Two-electron density-matrix bounds for triplet LaH, (4e, 6o)

The bond length is set to 2.11 Å. H is the Coulomb Hamiltonian of 4 electrons in the 6 natural orbitals of a ³A₁ CASSCF/def2-TZVP (core potential on La) solution, with 4 inner orbitals (2 a₁, 1 b₁, 1 b₂) kept full. This finite model is defined by its integrals in double precision, and its lower bounds say nothing about the continuum.

Orbitals (C2v labels; main atomic weights; outer means beyond the valence shells):
1 (a₁): σ; H 1s 69%, La 5d 21%
2 (a₁): σ on La; La 6s 79%, La 5d 15%
3 (a₁): La 5dδ
4 (a₁): σ*; La 5d 34%, H 1s 26%, non-valence 27%
5 (b₁), 6 (b₂): outer H pπ

The determinant Φ with occupations |211000⟩ and unpaired spins up lies at −31.6594 hartree. E is H's lowest triplet eigenvalue, in millihartree (mEh) from there, and −E will be called the correlation energy. How closely does each positivity condition bound E, and what does it forbid?

Energy bounds are rounded outwards (lower ones down, upper ones up). The gaps and percentages that follow come from the printed numbers, and are rounded up where marked ≤.

⟨H⟩ is linear in the one- and two-electron density matrices (the moments), so its minimum under conditions that every state obeys is a lower bound, here certified in interval arithmetic. The minimizing moments are called the optimum. With annihilators a, occupations n = a†a and their total N, ⟨B†B⟩ ≥ 0 for any linear combination B of monomials aa (D), a†a† (Q) or a†a (G). With S_z = S = 1, the sum rules are ⟨X(N↑ − 3)⟩ = ⟨X(N↓ − 1)⟩ = ⟨XS₊⟩ = 0 for X = 1 or a†a. They fix 3 ↑↑, 3 ↑↓ and 0 ↓↓ electron pairs, and 3, 15 and 10 hole pairs. The 354 distinct moments fill blocks of these sizes.
operators | A₁ | A₂ | B₁ | B₂
D, Q, ΔS_z = 0 | 18 | 2 | 8 | 8
D, Q, ΔS_z = ±1 | 6 | 1 | 4 | 4
G, ΔS_z = 0 | 36 | 4 | 16 | 16
G, ΔS_z = ±1 | 18 | 2 | 8 | 8

H couples Φ by V = 128 mEh to a function with occupations |011200⟩ that lies Δ = 1099 above it, so those two alone reach about Δ/2 − √(V² + Δ²/4) = −15. Full CI (27 ³A₁ functions) gives a state Ψ with the leading weights |211000⟩ 0.983, |011200⟩ 0.012, |011020⟩ 0.0019, |011002⟩ 0.0019, |021100⟩ 0.00038, |101200⟩ 0.00029 and occupations 1.967, 1.000, 1.000, 0.026, 0.004, 0.004. Ψ proves E ≤ −23.0840 and is numerically exact, so a lower bound's gap to that is its own slack. Among cheaper upper bounds, CISD (21 functions) gives −23.0837, with excitations counted by orbital occupations.

In the ladder, Pauli caps each spin orbital at one electron. An eigenvalue is the least value of a condition's mean square over B with coefficients of norm 1, and the last column has those below −10⁻⁵ of the next two conditions, at each optimum.
conditions | E ≥ | gap | gap over −E | seconds | eigenvalues
D | −409 | 385.916 | 1672% | 0.07 | Q −1.0, G −2.3
D+Pauli | −195.0 | 171.916 | 745% | 0.07 | Q −0.60, G −0.86
DQ | −24.068 | 0.984 | 4.3% | 0.1 | G −0.0075
DG | −23.0841 | 0.0001 | ≤ 0.00044% | 0.2 | –
DQG | −23.0841 | 0.0001 | ≤ 0.00044% | 0.2 | –

The D+Pauli optimum violates Q, for example on orbital 1 [σ]. For B = a†₁↑a†₁↓, B†B = (1−n₁↑)(1−n₁↓) = 1 − n₁↑ − n₁↓ + n₁↑n₁↓ has the mean 0.016 in Ψ, but −0.474 in that optimum. In all, Q closes 99.4% of the D+Pauli gap. Imposing this inequality alone gives E ≥ −107.7, or 51% of the gain from Q.

The DQ optimum violates G, for example on orbital 2 [σ on La]. For B = a†₂↑a₂↓, B†B = (1−n₂↑)n₂↓ = n₂↓ − n₂↑n₂↓ has the rounded mean 0.000 in Ψ, but −0.005 in that optimum. In all, G closes 99.99% of the DQ gap. Imposing this inequality alone gives E ≥ −23.976, or 9.4% of the gain from G.

The optima's moments, here and above, are uncertified. In this selection, n with no arrow counts both spins, and S is an orbital's spin.
rounded mean of | Ψ | DQG | DQ
n₁ | 1.967 | 1.967 | 1.967
n₂ | 1.000 | 1.000 | 1.001
n₃ | 1.000 | 1.000 | 0.999
n₄ | 0.026 | 0.026 | 0.024
n₅, n₆ | 0.004 | 0.004 | 0.004
a†₄↑a†₄↓a₁↓a₁↑ | −0.110 | −0.110 | −0.113
a†₅↑a†₅↓a₁↓a₁↑ | −0.043 | −0.043 | −0.047
a†₅↑a†₅↓a₄↓a₄↑ | 0.005 | 0.005 | 0.005
S₂·S₃ | 0.250 | 0.250 | 0.248

So −23.0841 ≤ E ≤ −23.0840.